Ground state of 28 particles with the Coulomb repulsion 1/r on a ring torus

28 identical classical particles lie on the torus (ρ − 2)² + z² = 1 (ρ is the distance from the z axis). Each of the 378 pairs adds v = 1/r, with r the straight-line distance. Enclose the lowest energy E₀ over all configurations.

Bounds are rounded outwards (lower ones down, upper ones up). Gaps come from the printed bounds.

The tangent in r² at r = 4.32 gives v ≥ 0.34722 − 0.0062019r² (rounded outwards). All points lie in a ball of squared radius 9, so Σ_pairs r² ≤ 7056, and E₀ ≥ 87.4. A regular 28-gon at ρ = 3 has the distances 0.672, 1.335, 1.982, 2.603, 3.192, 3.741, 4.243, 4.691, 5.08, 5.406, 5.663, 5.85, 5.962, 6. Unrounded, they give v = 1.49, 0.749, 0.505, 0.384, 0.313, 0.267, 0.236, 0.213, 0.197, 0.185, 0.177, 0.171, 0.168, 0.167, so E₀ ≤ 143.9.

The best of 600 numerical descents (point group D7d), with its particles grouped by place on the meridian, and with distances and energies from the unrounded positions:
particles | ρ | z | azimuths φ (°) | nearest r | Σv within
7 | 2.365 | 0.931 | 0 51 103 154 206 257 309 | 1.379 | 6.8225
7 | 2.948 | 0.319 | 26 77 129 180 231 283 334 | 1.379 | 5.4730
7 | 2.948 | −0.319 | 0 51 103 154 206 257 309 | 1.379 | 5.4730
7 | 2.365 | −0.931 | 26 77 129 180 231 283 334 | 1.379 | 6.8225
Pairs between rows add 17.9963 (1 with 2), 16.1535 (1 with 3), 14.9471 (1 with 4), 17.1476 (2 with 3), 16.1535 (2 with 4), 17.9963 (3 with 4). The total, verified and rounded up, gives E₀ ≤ 124.986.

Let K(x, x′) = Σ_m K_m(s, s′) cos m(φ − φ′), s being the place on the meridian. If each K_m is a positive semidefinite form in a few functions of s, then Σ_ij K, with i = j included, is a sum of squares. Subtracting it and sharing the one-body terms among the pairs gives E₀ ≥ 378 min [v − 2K(x, x′) + W(x) + W(x′)] with W = −K(x, x)/27. With functions adapted to the trial configuration above, a semidefinite program picks K at sampled positions, and the minimum is then bounded rigorously on small cells that cover all positions. Its dual, the relaxed optimum, is a pair distribution that no configuration need have. The table gives its (uncertified) particle count and mean z in zones cut midway between the rows above, omitting zones with under 0.01 and merging neighbours whose means nearly coincide. Gaps are relative to 28a|v′(a)| = 20.3, with a = 1.38 the median nearest distance.
functions for m = 0, 1, … | relaxed optimum | lower bound | gap | seconds
4 2 2 1 1 | 3.31 at 0.93, 20.43 at 0.04, 4.26 at −0.91 | 115.22 | 48% | 6.4
6 4 3 2 2 1 1 | 6.81 at 0.86, 5.44 at 0.29, 8.89 at −0.18, 6.86 at −0.86 | 121.83 | 16% | 6.0
8 7 5 4 4 3 2 2 1 | 7.93 at 0.86, 7.27 at 0.2, 4.96 at −0.31, 7.84 at −0.86 | 124.378 | 3.0% | 7.6
10 9 9 7 7 6 5 4 3 3 2 2 1 | 8.12 at 0.9, 6.09 at 0.15, 5.7 at −0.16, 8.09 at −0.91 | 124.918 | 0.33% | 24
12 11 11 10 9 8 7 6 5 5 4 3 3 2 1 1 | 7.63 at 0.92, 6.55 at 0.23, 6.23 at −0.24, 7.59 at −0.92 | 124.946 | 0.20% | 30

A harmonic costs nothing on a thin ring where its own sum vanishes. On the trial's first row of 7, the unrounded angles give Σ_ij cos m(φ − φ′) = 0, 0, 0, 0, 0, 0, 49, 0, 0, 0, 0, 0, 0, 49 for m = 1 to 14. Most of the best kernel's gap of 0.040 is lost in passing from sampled positions to whole cells.

In all, 124.946 ≤ E₀ ≤ 124.986, a gap of 0.20% against the tangent's 185%.